Zero-point isotope shift between ⁹Be¹⁶O and ⁹Be¹⁸O

The ¹Σ⁺ state of ⁹Be¹⁶O, not rotating, is modelled in cm⁻¹ on the whole line by

H = −11.6979 d²/dx² + V, V = 43880y² − 100y³ + 3300y⁴ − 900y⁵, y = 1 − e⁻ˣ < 1.

Here x = 2(r − 1.346) for a bond length r in Å, and the reduced mass 5.76433 u gives the kinetic coefficient K = 11.6979. V was fitted to CCSD(T)/def2-TZVPP energies from 1.12 to 1.70 Å (rms error 40 cm⁻¹ about its unrounded minimum) and made to keep a single well outside that range; the rounded numbers define H.

For ⁹Be¹⁸O (reduced mass 6.00532 u) V is the same and K = 11.2285. With E(K) the lowest eigenvalue, bound Δ = E(11.6979) − E(11.2285), and the rms spread of r in ⁹Be¹⁶O. All claims are about this model, not about experiment.

Bounds, including derived ones and any figure marked "at least", are rounded outwards (lower ones down, upper ones up). Percentages of Δ come from the printed bounds, and ⟨V⟩ is the printed upper bound less the kinetic energy.

Sturm's theorem gives V ≥ 43930(y − 9×10⁻⁶)² − 0.21, a Morse curve, so at each K used below

E(K) ≥ 0.999991√(43930K) − K/4 − 0.21.

This is 713.719 for ⁹Be¹⁶O and 699.306 for ⁹Be¹⁸O. The state exp(−px − be⁻ˣ) has kinetic energy Kp/2. For ⁹Be¹⁶O, p = 60.9 and b = 61.4 give 356.20106 and ⟨V⟩ ≈ 357.97771, so E ≤ 714.17877, with energy variance 2.305. For ⁹Be¹⁸O, p = 62.1 and b = 62.6 give 348.64493 and ⟨V⟩ ≈ 351.10334, so E ≤ 699.74827, with energy variance 2.053. From V ≥ 44000y² − 2, the next levels are at least 2123 and 2081. Temple's inequality subtracts 2.305/1408.8 and 2.053/1381.3, leaving the lower bounds 714.17712 and 699.74677.

Subtracting gives 13.97 ≤ Δ ≤ 14.88 with the Morse bound. But H is linear in K, so E(K) is concave, and the slope Δ/0.4694 lies between those of chords reaching a distance h further out on either side, to fictitious masses. Errors in E are then multiplied by 0.4694/h, while curvature costs more as h grows. With h = 0.4, the Morse formula gives E(12.0979) ≥ 725.772 and E(10.8285) ≥ 686.783, so

(725.772 − 714.17877)/0.4 ≤ Δ/0.4694 ≤ (699.74827 − 686.783)/0.4, or 13.6 ≤ Δ ≤ 15.3.

The table repeats this with three grades of bound on E, each also calculated at the fictitious masses. The last multiplies the trial state by a sextic in y (5 ms per mass), which gives [714.178159, 714.178160] and [699.747808, 699.747809] for the two real ones.

Δ from | Morse | Temple | Temple, 7 functions
subtraction | [13.97, 14.88] | [14.4288, 14.4320] | [14.430350, 14.430352]
h = 6 | [12.7, 17.4] | [12.8, 17.4] | [12.8, 17.4]
h = 2 | [13.5, 15.4] | [13.7, 15.3] | [13.7, 15.3]
h = 0.4 | [13.6, 15.3] | [14.16, 14.72] | [14.16, 14.72]
h = 0.1 | [12.0, 16.7] | [14.24, 14.62] | [14.25, 14.62]
h = 0.02 | [3, 25] | [14.23, 14.62] | [14.27, 14.59]

With the Morse bound, subtraction (6.3% of Δ) beats the best chords (12%, at h = 0.4). With Temple's, subtraction (0.022% of Δ) beats the best chords (2.6%, at h = 0.1). With 7 functions, subtraction (1.4×10⁻⁵% of Δ) beats the best chords (2.2%, at h = 0.02). The table's best ends give 14.430350 ≤ Δ ≤ 14.430352 cm⁻¹. The harmonic rule √43880·(√11.6979 − √11.2285) = 14.5217 is too high by at least 0.091; less the Morse term 0.4694/4 it is 14.4044, too low by at least 0.025.

The slope dE/dK is ⟨−d²/dx²⟩. Chords to K = 11.6979 ± 0.01, with 11 functions, put it between 30.422 and 30.4352, so Heisenberg's inequality gives Var x ≥ 1/(4·30.4352). In the other direction, the sum rule Σₙ(Eₙ − E₀)|x₀ₙ|² = 11.6979 gives Var x ≤ 11.6979/(E₁ − E₀). From V ≥ 44000y² − 2, E₂ ≥ 3512, and Lehmann's method with 10 functions proves E₁ − E₀ ≥ 1412. Dividing by the scale 2 Å⁻¹, the rms spread of r in ⁹Be¹⁶O lies in [4.531, 4.551] pm. A grid solution has 4.542 pm, with 0.83% of the sum rule beyond n = 1 (both uncertified). The harmonic value 4.5177 pm is too low by at least 0.013 pm.

Gaps and ratios use the printed bounds unless stated. Intermediate decimals and uncertified values are each rounded from full precision, but the Morse term is subtracted from the harmonic rule as printed.